Weighted cluster bounds for the ionic Hubbard model on the martini lattice at n = 1

Spin-½ electrons move on an infinite two-dimensional lattice with sites A, B, C and D in each cell. Each cell's bonds, with the far end's cell offset in brackets, are of two types:
  α (spokes): A–B, C–A(1,0), D–A(0,1)
  β (triangles): B–C, B–D, C–D
Each site has three bonds.

  H = −Σ_bonds t T_ij + Σ_sites [U d_i + ε n_i],

with T_ij = Σ_σ (c†_iσ c_jσ + h.c.), n_i = n_i↑ + n_i↓ and d_i = n_i↑ n_i↓. Here t = 1 and U = 2; ε = 3 on A; ε = −3 on B, C and D. There is n = 1 electron per site, and e is the ground-state energy per site. How well do clusters of 2 to 8 sites, and stars, bound e from below?

Bounds are rounded outwards (lower ones down, upper ones up), and levels are rounded down unless marked “about”. Unless stated otherwise, gaps and percentages come from the printed numbers.

Single bonds. Sharing each site's terms equally among its bonds writes H as a sum of two-site operators h.
  α, 3 per cell (1 = A, 2 = B): h = −T_12 + (2/3)(d_1 + d_2) + n_1 − n_2. Its covalent and two ionic singlets form [[0, −√2, −√2], [−√2, 8/3, 0], [−√2, 0, −4/3]]. With N = 0 to 4 electrons the lowest levels are 0, −√2 ≥ −1.4143, −2.3553, 2/3 − √2 ≥ −0.7476 and 4/3.
  β, 3 per cell (1 = B, 2 = C): h = −T_12 + (2/3)(d_1 + d_2) − (n_1 + n_2). Its covalent and even ionic singlets form [[−2, −2], [−2, −4/3]]. The levels are 0, −2, −5/3 − (1/3)√37 ≥ −3.6943, −10/3 and −8/3.
The minima add, so e ≥ [3 × (−2.3553) + 3 × (−3.6943)]/4 = −4.5372.

Stars. Give each site its own terms, with μ = −1, and half of each of its bonds. Its neighbours then enter through a single orbital 2, with hopping ½√(Σt²).
  A: Σt² = 3 × 1², so h = −√0.75 T_12 + 2 d_1 + 4 n_1, with lowest levels 0, 2 − 0.5√19 ≥ −0.1795, −0.3562, 7 − 0.5√39 ≥ 3.8775 and 10 for N = 0 to 4.
  B, C and D: Σt² = 3 × 1², so h = −√0.75 T_12 + 2 d_1 − 2 n_1, with lowest levels 0, −1 − 0.5√7 ≥ −2.3229, −3.4606, −2 − 0.5√3 ≥ −2.8661 and −2 for N = 0 to 4.
So e ≥ [−0.3562 + 3 × (−3.4606) − 1 × 4]/4 = −3.6845.

Upper bounds come from trial states. Uncorrelated sites, filled at random so as to minimize just the on-site terms, have energy −2.5. A Hartree–Fock state in a tripled cell (local spins up to 0.30, hardly any net spin) gives e ≤ −3.1921. Separate strips holding 17/18 of the bonds, in matrix-product states of bond dimension 50, give e ≤ −3.1617. A gap is the distance from a lower bound to −3.1921, relative to the energy −2.5 + 3.1921 = 0.6921 gained over the uncorrelated sites.

Anderson's clusters. Averaging a ground state over the lattice's symmetries keeps its energy and gives equivalent terms equal means. The equivalent sites are B ~ C ~ D. So if a cluster operator h has the same total coefficient, for each type of term, as one cell of H − μ Σ n_i, then 4e − 4μ = ⟨h⟩, which is at least the lowest level λ of h over all sectors of particle number and Sᶻ. Each bound has its own best μ, and a cluster's means refer to a mixture of the lowest states of h with the right density. The table gives the lower bound on e when each total is shared equally, and when the shares are optimized. Sites are named by position, so B10 is site B of cell (1,0).
row | sites | shape | bonds | largest sector | equal weights | optimized | gap | seconds
(a) | A00 B00 C00 | path | 1α 1β | 9 | −3.8348 | −3.8209 | 91% | <0.1
(b) | A00 B00 C00 D00 | triangle, one dangling site | 1α 3β | 36 | −3.6121 | −3.4359 | 35% | <0.1
(c) | A00 B00 C00 D00 A01 | triangle, two dangling sites | 2α 3β | 100 | −3.4283 | −3.3909 | 29% | 0.1
(d) | A00 B00 C00 D00 A01 A10 | triangle, three dangling sites | 3α 3β | 400 | −3.3656 | −3.3656 | 25% | 0.1
(e) | B00 C00 D00 A01 B01 C01 D01 | two triangles | 2α 6β | 1225 | −3.3642 | −3.3320 | 20% | 0.8
(f) | A00 B00 C00 D00 A01 B01 A10 | triangle, four dangling sites | 4α 3β | 1225 | −3.3923 | −3.3158 | 18% | 1
(g) | B01 C01 D01 B10 C10 D10 A11 B11 | two triangles, one dangling site | 3α 6β | 4900 | −3.2799 | −3.2466 | 7.9% | 5
(h) | A01 B01 C01 D01 A02 D10 A11 B11 | triangle, five dangling sites | 5α 3β | 4900 | −3.3989 | −3.2506 | 8.5% | 7
With equal weights (f) and (h) each lose to some smaller cluster. At equal size, optimized (f) beats (e) despite having fewer bonds.

Number the sites as listed, from 1. Row (a) has bonds α 12, β 23. Its optimized weights, at μ = −0.55, round to
  h = −3 T_12 − 3 T_23 + 2 d_1 + 5.05 d_2 + 0.95 d_3 + 3.55 n_1 − 4.93 n_2 − 2.42 n_3.
With 0, 1, 2, … electrons the lowest levels are about 0.00, −7.51, −13.088, −13.082, −12.47, −6.67, 0.40. The proved minimum gives e ≥ [−13.0884 − 0.55 × 4]/4 = −3.8221. A separate certificate, not shown, has less rounded coefficients, and its own minimum over all particle numbers gives −3.8209.

Row (b) has bonds α 12, β 23 24 34. Its optimized weights, at μ = −0.99, round to
  h = −3 T_12 − 2.28(T_23 + T_24)/2 − 0.72 T_34 + 2 d_1 + 6 d_2 + 3.99 n_1 − 4.59 n_2 − 1.44(n_3 + n_4)/2.
The levels are about 0.00, −6.05, −9.30, −9.784, −9.784, −9.784, −9.776, −3.61, 3.92. The proved minimum gives e ≥ [−9.7840 − 0.99 × 4]/4 = −3.4360. A separate certificate with less rounded coefficients gives −3.4359.

Row (c) has bonds α 12 45, β 23 24 34. Its optimized weights, at μ = −1.02, round to
  h = −3(T_12 + T_45)/2 − 1.76(T_23 + T_34)/2 − 1.24 T_24 + 2(d_1 + d_5)/2 + 6(d_2 + d_4)/2 + 4.02(n_1 + n_5)/2 − 5.32(n_2 + n_4)/2 − 0.62 n_3.
The levels are about 0.00, −4.63, −8.42, −9.32, −9.484, −9.483, −9.480, −6.64, −3.53, 0.20, 4.16. The proved minimum gives e ≥ [−9.4841 − 1.02 × 4]/4 ≥ −3.3911. A separate certificate with less rounded coefficients gives −3.3909.

Row (g) has bonds α 27 67 78, β 12 13 23 45 46 56. In its certificate, at μ = −0.77, h is the sum over rows of the coefficient times the average of the operators.
operators | equal share | mean at equal shares (uncertified) | optimized coefficient, rounded
T_ij on α bonds, total −3:
  T_27, T_67 | 2/3 | 0.63 | −2.19
  T_78 | 1/3 | 0.81 | −0.81
T_ij on β bonds, total −3:
  T_12, T_23, T_46, T_56 | 2/3 | 0.90 | −2.16
  T_13, T_45 | 1/3 | 0.47 | −0.84
d_i on B, C and D, total 6:
  d_1, d_3, d_4, d_5 | 4/7 | 0.27 | 0.91
  d_2, d_6 | 2/7 | 0.27 | 4.71
  d_8 | 1/7 | 0.65 | 0.38
n_i on B, C and D, total −6.69:
  n_1, n_3, n_4, n_5 | 4/7 | 1.24 | −2.04
  n_2, n_6 | 2/7 | 1.13 | −4.36
  n_8 | 1/7 | 1.64 | −0.29
The terms that leave no choice add 2 d_7 + 3.77 n_7.
The levels are about 0.00, −2.86, −5.47, −7.19, −8.77, −9.31, −9.76, −9.894, −9.910, −9.907, −9.904, −9.77, −9.63, −9.33, −8.78, −4.11, 2.16. The proved minimum gives e ≥ [−9.9096 − 0.77 × 4]/4 = −3.2474. A separate certificate with less rounded coefficients gives −3.2466. Equal weights let ⟨n_8⟩ exceed ⟨n_2⟩ by 0.51, and the optimum brings both to about 1.27.

Reweighting (g) gains 0.0333, or 38% of its gap at equal weights. By the unrounded bounds of separate runs, reweighting only n_i gives 40% of that gain, only d_i gives 33% and only T_ij gives 14%. Reweighting all but n_i gives 45%, all but d_i gives 48% and all but T_ij gives 76%.

The gap 0.0545 of (g) splits among the terms of H by the difference of their uncertified means:
term | coefficient per site | mean in the bound | in the best trial state | part of the gap
T_ij on α bonds | −0.75 | 0.658 | 0.513 | 0.109
T_ij on β bonds | −0.75 | 0.698 | 0.675 | 0.017
d_i on A | 0.5 | 0.007 | 0.005 | −0.001
d_i on B, C and D | 1.5 | 0.311 | 0.324 | 0.020
n_i on A | 0.75 | 0.201 | 0.141 | −0.045
n_i on B, C and D | −2.25 | 1.266 | 1.286 | −0.045

Result: −3.2466 ≤ e ≤ −3.1921, a gap of 7.9%. The lower bound comes from the separate certificate for row (g).